The second D level of three bosons on a centre of charge 14, from its neighbours in Z

Three identical spinless bosons of unit mass and charge −1 move around a fixed charge Z = 14. In the continuum and in atomic units, H = Σᵢ(pᵢ²/2 − 14/rᵢ) + Σᵢ<ⱼ 1/rᵢⱼ. The sector D has L = 2 and even parity, with multiplets at E₁ ≤ E₂ ≤ …. Separate calculations give lower bounds on Y = E₁ + E₂ for two other values of the attracting charge Z, and for each two orthonormal trial states whose sums have kinetic energy at most T, ⟨Σ1/rᵢ⟩ at least A and repulsion at most B:
Z | Y ≥ | T | A | B
10 | −193.37145 | 193.36878 | 40.13878 | 14.65028
18 | −648.03869 | 648.03326 | 73.52741 | 27.42682
For Z = 14 it's also known that −195.42663 ≤ E₁ ≤ −195.39510.
What do these prove about E₂ at Z = 14, with no new integrals?

Bounds are rounded outwards (lower ones down, upper ones up), with square roots rounded up and Y/Z² down. Gaps come from the printed bounds.

E₂ isn't a minimum over states, but by Ky Fan's principle Y is a minimum over orthonormal pairs (in one component of each multiplet), so each row gives an upper bound T − 14A + B. Shrinking all lengths by s makes that s²T − s(14A − B), whose least value is −(14A − B)²/(4T).
From Z = 10: 14A − B = 547.29264, so Y ≤ −353.92386 as it stands, and Y ≤ −387.25128 at s ≈ 1.4152.
From Z = 18: 14A − B = 1001.95692, so Y ≤ −353.92366 as it stands, and Y ≤ −387.29403 at s ≈ 0.7731.

Without repulsion the sector begins with 1s²3d at −206.88889; 1s²4d at −202.125, so Y ≥ −(601/288)Z² ≥ −409.01389. Gaps below are measured from −387.29403, relative to the 21.71986 between these two.

1. In lengths 1/Z, H/Z² has a unit attracting charge and a positive repulsion of strength 1/Z. So Y/Z² can only rise as Z falls, and Y ≥ (7/9)² × (−648.03869) ≥ −392.02341, a gap of 22%.
2. A minimum of linear functions of Z is concave, and lies above its chords. As 14 = (1/2)·10 + (1/2)·18, Y ≥ (1/2)(−193.37145) + (1/2)(−648.03869) ≥ −420.70507, a gap of 154%. Even −(601/288)Z² alone would lose (601/288) × 4 × 4 = 33.4 to this chord, against the 33.4 lost here.
3. Likewise Y/Z² is concave in 1/Z. As 1/14 = (5/14)/10 + (9/14)/18, Y ≥ 196[(5/14)(−1.93371450) + (9/14)(−2.00011942)] ≥ −387.37507, a gap of 0.37%.
4. By the dilation above, √(−Y) is a maximum of the linear functions (ZA − B)/(2√T), so it's convex in Z. Then √(−Y) ≤ (1/2) × 13.9058064 + (1/2) × 25.4566041, and Y ≥ −387.34985, a gap of 0.26%.
5. Its slope never exceeds the limit √(601/288), so Z = 10 alone gives √(−Y) ≤ 13.9058064 + 4 × 1.4445780, and Y ≥ −387.46452, a gap of 0.78%.

Thus −387.34985 ≤ Y ≤ −387.29403, by step 4. Subtracting the opposite bounds on E₁ gives −191.95475 ≤ E₂ ≤ −191.86740, and E₂ − E₁ ≥ 3.44035. Uncertified, an interpolation of separate variational energies at Z = 4, 6, 10 and 18 gives Y ≈ −387.31246, and step 4 with those energies as inputs gives −387.34593. So of the gap of 0.05582, about 0.01843 is in the borrowed trial states, 0.03347 in the chord and 0.00392 in the given lower bounds.